A quantum dot of 16 unit cubes in three layers

Layer 1:
· A · ·
· B · ·
C D E ·

Layer 2:
· F · ·
· G H ·
I J K ·

Layer 3:
· · · ·
· L M ·
· N O P

Layers are stacked along z, with x to the right and y up the page. Bound the lowest eigenvalue λ of the continuum −∇² in the union of A to P, with ψ = 0 on its surface. Is the seven-point finite-difference eigenvalue a bound here?

Bounds are rounded outwards (lower ones down, upper ones up). Gaps come from the printed bounds.

Enlarging the dot lowers λ, so the enclosing 4×3×3 box gives λ ≥ π²(1/16 + 1/9 + 1/9) ≥ 2.810. The ball of the same volume 16, with a radius just under 1.5632, lies lower too (Faber–Krahn), so λ ≥ π²/1.5632² ≥ 4.038. Along a wall-to-wall chord of length ℓ, the kinetic energy is at least π²/ℓ² per unit probability. Summed over the axis-parallel chords through a point, 1/ℓ² is 1/9 + 1/9 + 1/9 = 1/3 in D and J; 1/9 + 1/9 + 1/4 = 17/36 in G, K, N and O; 1/9 + 1/4 + 1/4 = 11/18 in L; 1/4 + 1/4 + 1/4 = 3/4 in H and M; 1/9 + 1/9 + 1 = 11/9 in B and E; 1/9 + 1/4 + 1 = 49/36 in A, C, F and I; and no less in P. So λ ≥ π²/3 ≥ 3.289.

A plane section, which costs at least its own lowest level (certified separately), can replace two of the chords. Each cube then pays for its section and for the chord normal to it.

normal | sections and their lower bounds | a cheapest cube | λ ≥
x | ABDFGJLN 2.72; EHKMO 4.69; CI 12.33; P 19.73 | D: 2.72 + π²/9 | 3.81
y | CDEIJKNOP 2.68; BGHLM 4.69; AF 12.33 | D: 2.68 + π²/9 | 3.77
z | FGHIJK 4.47; LMNOP 4.69; ABCDE 8.00 | G: 4.47 + π²/9 | 5.56

The inscribed 2×2×2 box GHJKLMNO gives λ ≤ 3π²/4 ≤ 7.403. A better trial state mixes the normalized ground states of three boxes, each extended by zero: u₁ on GHJKLMNO (2×2×2, level 7.403), u₂ on ABDFGJ (1×3×2, level 13.44) and u₃ on CDEIJK (3×1×2, level 13.44). Where they overlap, (∫uᵢuⱼ, ∫∇uᵢ·∇uⱼ) is (0.154, 0.170) for u₁u₂ and u₁u₃; (0.256, 1.20) for u₂u₃. These are rounded to the safe side, and ψ = 5u₁ + u₂ + u₃ has ∫ψ² ≥ 30.592 and ∫|∇ψ|² ≤ 217.755, so λ ≤ 7.119.

Hersch's method gives each shared face its own number p, and adds p∫ψ² over that face to the energy on one side and −p∫ψ² on the other, which changes nothing in total. Each cube then separates into intervals with these Robin coefficients at their ends (∞ at walls), and λ is at least the lowest cube's level. The table gives each interval's two coefficients and its ground state, with rounded constants and coordinates measured within the cube, and adds up the exact levels, each rounded down.

cube | x ends: ground state | y | z | level ≥
A | (∞, ∞): sin(πx) | (−1.4, ∞): sinh(1.14(1−y)) | (∞, −1.7): sinh(1.55z) | 9.86 − 1.31 − 2.42 = 6.13
B | (∞, ∞): sin(πx) | (−1, 1.4): sinh(0.942(1−y) + 0.82) | (∞, −1.8): sinh(1.68z) | 9.86 − 0.89 − 2.82 = 6.15
C | (∞, −2): sinh(1.92x) | (∞, ∞): sin(πy) | (∞, −1): z | −3.67 + 9.86 = 6.19
D | (2, 1.1): cos(1.54x − 0.92) | (∞, 1): sin(2.03y) | (∞, −1.1): sinh(0.553z) | 2.36 + 4.11 − 0.31 = 6.16
E | (−1.1, ∞): sinh(0.553(1−x)) | (∞, ∞): sin(πy) | (∞, −1.9): sinh(1.80z) | −0.31 + 9.86 − 3.24 = 6.31
F | (∞, ∞): sin(πx) | (−2.9, ∞): sinh(2.88(1−y)) | (1.7, ∞): sin(2.22(1−z)) | 9.86 − 8.31 + 4.94 = 6.49
G | (∞, 0.6): sin(1.88x) | (−0.3, 2.9): sin(0.948(1−y) + 0.32) | (1.8, 0.5): cos(1.31z − 0.94) | 3.53 + 0.89 + 1.71 = 6.13
H | (−0.6, ∞): sin(1.05(1−x)) | (−0.2, ∞): sin(1.43(1−y)) | (∞, 0.4): sin(1.79z) | 1.10 + 2.05 + 3.20 = 6.35
I | (∞, −2.8): sinh(2.78x) | (∞, ∞): sin(πy) | (1, ∞): sin(2.03(1−z)) | −7.72 + 9.86 + 4.11 = 6.25
J | (2.8, 0.2): sin(1.29x + 0.43) | (∞, 0.3): sin(1.74y) | (1.1, 0.6): cos(1.20z − 0.74) | 1.66 + 3.03 + 1.44 = 6.13
K | (−0.2, ∞): sin(1.43(1−x)) | (∞, 0.2): sin(1.69y) | (1.9, 0.1): sin(1.12z + 0.53) | 2.05 + 2.85 + 1.26 = 6.16
L | (∞, 0): sin(πx/2) | (0, ∞): cos(πy/2) | (−0.5, ∞): sin(1.17(1−z)) | 2.46 + 2.46 + 1.35 = 6.27
M | (0, ∞): cos(πx/2) | (−0.1, ∞): sin(1.50(1−y)) | (−0.4, ∞): sin(1.26(1−z)) | 2.46 + 2.26 + 1.59 = 6.31
N | (∞, 0.1): sin(1.63x) | (∞, 0): sin(πy/2) | (−0.6, ∞): sin(1.05(1−z)) | 2.66 + 2.46 + 1.10 = 6.22
O | (−0.1, 3.6): sin(1.17(1−x) + 0.31) | (∞, 0.1): sin(1.63y) | (−0.1, ∞): sin(1.50(1−z)) | 1.37 + 2.66 + 2.26 = 6.29
P | (−3.6, ∞): sinh(3.59(1−x)) | (∞, ∞): sin(πy) | (∞, ∞): sin(πz) | −12.93 + 9.86 + 9.86 = 6.79

Hence λ ≥ 6.13, set by A, G and J, which beats the planes' 5.56. Subdividing tightens this. Each row below uses the optimal p on its grid for the lower bound, and Rayleigh–Ritz with piecewise triquadratic functions for the upper one. Graded parts grow as 1:3:5 from both ends.

parts per side | numbers p | functions | lower | upper | gap/upper | time
1 | 24 | 51 | 6.22 | 6.80 | 8.5% | 20 ms
2 equal | 288 | 679 | 6.37 | 6.69 | 4.8% | 60 ms
4 equal | 2688 | 6735 | 6.50 | 6.66 | 2.4% | 0.8 s
4 graded | 2688 | 6735 | 6.54 | 6.65 | 1.7% | 0.7 s
6 graded | 9504 | 24311 | 6.585 | 6.637 | 0.78% | 8.3 s

On a box, the seven-point Laplacian always underestimates λ. On this region it gives, in floating point:

spacing | inner points | eigenvalue | verdict
1/2 | 51 | 6.687 | too high
1/3 | 245 | 6.739 | too high
1/4 | 679 | 6.732 | too high
1/6 | 2651 | 6.707 | too high
1/8 | 6735 | 6.690 | too high

So it is not a lower bound here.